A sum of squares for two coupled anharmonic coordinates

(a) A particle in two dimensions has H = −∇² + V with V = x⁴ + y⁴/4 + x²y/2 + x²/2 (ħ²/2m = 1). E₀ is its lowest energy. Enclose E₀ between a sum of squares and a Gaussian.
(b) As in (a), with V = x⁴ + y⁴/4 + x²y + x²/2.

Bounds are rounded outwards (lower ones down, upper ones up). Gaps and percentages come from the rounded numbers as printed.

(a) For any real vector field W, H = ΣAᵢ†Aᵢ + U with Aᵢ = ∂ᵢ + Wᵢ and U = V + div W − |W|². So E₀ ≥ min U.

W = (2x/3, 2y/3) has div W = 4/3 and |W|² = 4x²/9 + 4y²/9, so
  U = x⁴ + y⁴/4 + x²y/2 + x²/18 − 4y²/9 + 4/3
    = (x² − y²/8 − 7/72)² + (15/64)(y² − 1)² + (1/4)(xy + x)² + 353/324
and E₀ ≥ 353/324 > 1.08.

W = (x, y/2) has div W = 3/2 and |W|² = x² + y²/4, so
  U = x⁴ + y⁴/4 + x²y/2 − x²/2 − y²/4 + 3/2
    = (x² − y²/8 − 3/8)² + (15/64)(y² − 11/15)² + (1/4)(xy + x)² + 37/30
and E₀ ≥ 37/30 > 1.23.

W = (6x/5, 3y/5 + 1/5) has div W = 9/5 and |W|² = 36x²/25 + 9y²/25 + 6y/25 + 1/25, so
  U = x⁴ + y⁴/4 + x²y/2 − 47x²/50 − 9y²/25 − 6y/25 + 44/25
    = (x² + y/4 − 47/100)² + (1/4)(y² − 64/75)² + (1/240)(y − 3/5)² + 61/45
and E₀ ≥ 61/45 > 1.35.

Upper bound. Let ψ² be Gaussian with variances (α, β) and mean (0, y₀), so that its kinetic energy is 1/(4α) + 1/(4β). Here ⟨V⟩ = 3α² + y₀⁴/4 + 3y₀²β/2 + 3β²/4 + y₀α/2 + α/2. With α = 1/3, β = 2/3 and y₀ = 0, E₀ ≤ (3/4 + 3/8) + (1/3 + 1/3 + 1/6) = 47/24 < 1.96.

So 1.35 ≤ E₀ ≤ 1.96, a gap of 32% of the zero-point energy. Numerically (uncertified) E₀ ≈ 1.889. On the same scale the lower bounds 1.08, 1.23 and 1.35 miss it by 43%, 35% and 29%, and the upper by 3.8%.

(b) W = (x/2, y/2) has div W = 1 and |W|² = x²/4 + y²/4, so
  U = x⁴ + y⁴/4 + x²y + x²/4 − y²/4 + 1
    = (x² − y²/4 − 1/8)² + (3/16)(y² − 5/6)² + (1/2)(xy + x)² + 41/48
and E₀ ≥ 41/48 > 0.854.

W = (x, y/2 + 1/4) has div W = 3/2 and |W|² = x² + y²/4 + y/4 + 1/16, so
  U = x⁴ + y⁴/4 + x²y − x²/2 − y²/4 − y/4 + 23/16
    = (x² − y²/12 + y/3 − 1/3)² + (35/144)(y² + 4y/35 − 34/35)² + (1/6)(xy + x)² + (11/210)(y + 1/4)² + 35/32
and E₀ ≥ 35/32 > 1.093.

W = (x, 7x²/10 + 7y/10) has div W = 17/10 and |W|² = 49x⁴/100 + 49x²y/50 + x² + 49y²/100, so
  U = 51x⁴/100 + y⁴/4 + x²y/50 − x²/2 − 49y²/100 + 17/10
    = (51/100)(x² + y/51 − 25/51)² + (1/4)(y² − 1)² + (1/102)(y + 1/2)² + 53/40
and E₀ ≥ 53/40 = 1.325.

Upper bound. Here ⟨V⟩ = 3α² + y₀⁴/4 + 3y₀²β/2 + 3β²/4 + y₀α + α/2. With α = 1/3, β = 2/3 and y₀ = −1/6, E₀ ≤ (3/4 + 3/8) + (1/3 + 1873/5184 − 1/18 + 1/6) = 10009/5184 < 1.931.

So 1.325 ≤ E₀ ≤ 1.931, a gap of 33% of the zero-point energy. Numerically (uncertified) E₀ ≈ 1.8500. On the same scale the lower bounds 0.854, 1.093 and 1.325 miss it by 54%, 41% and 28%, and the upper by 4.4%.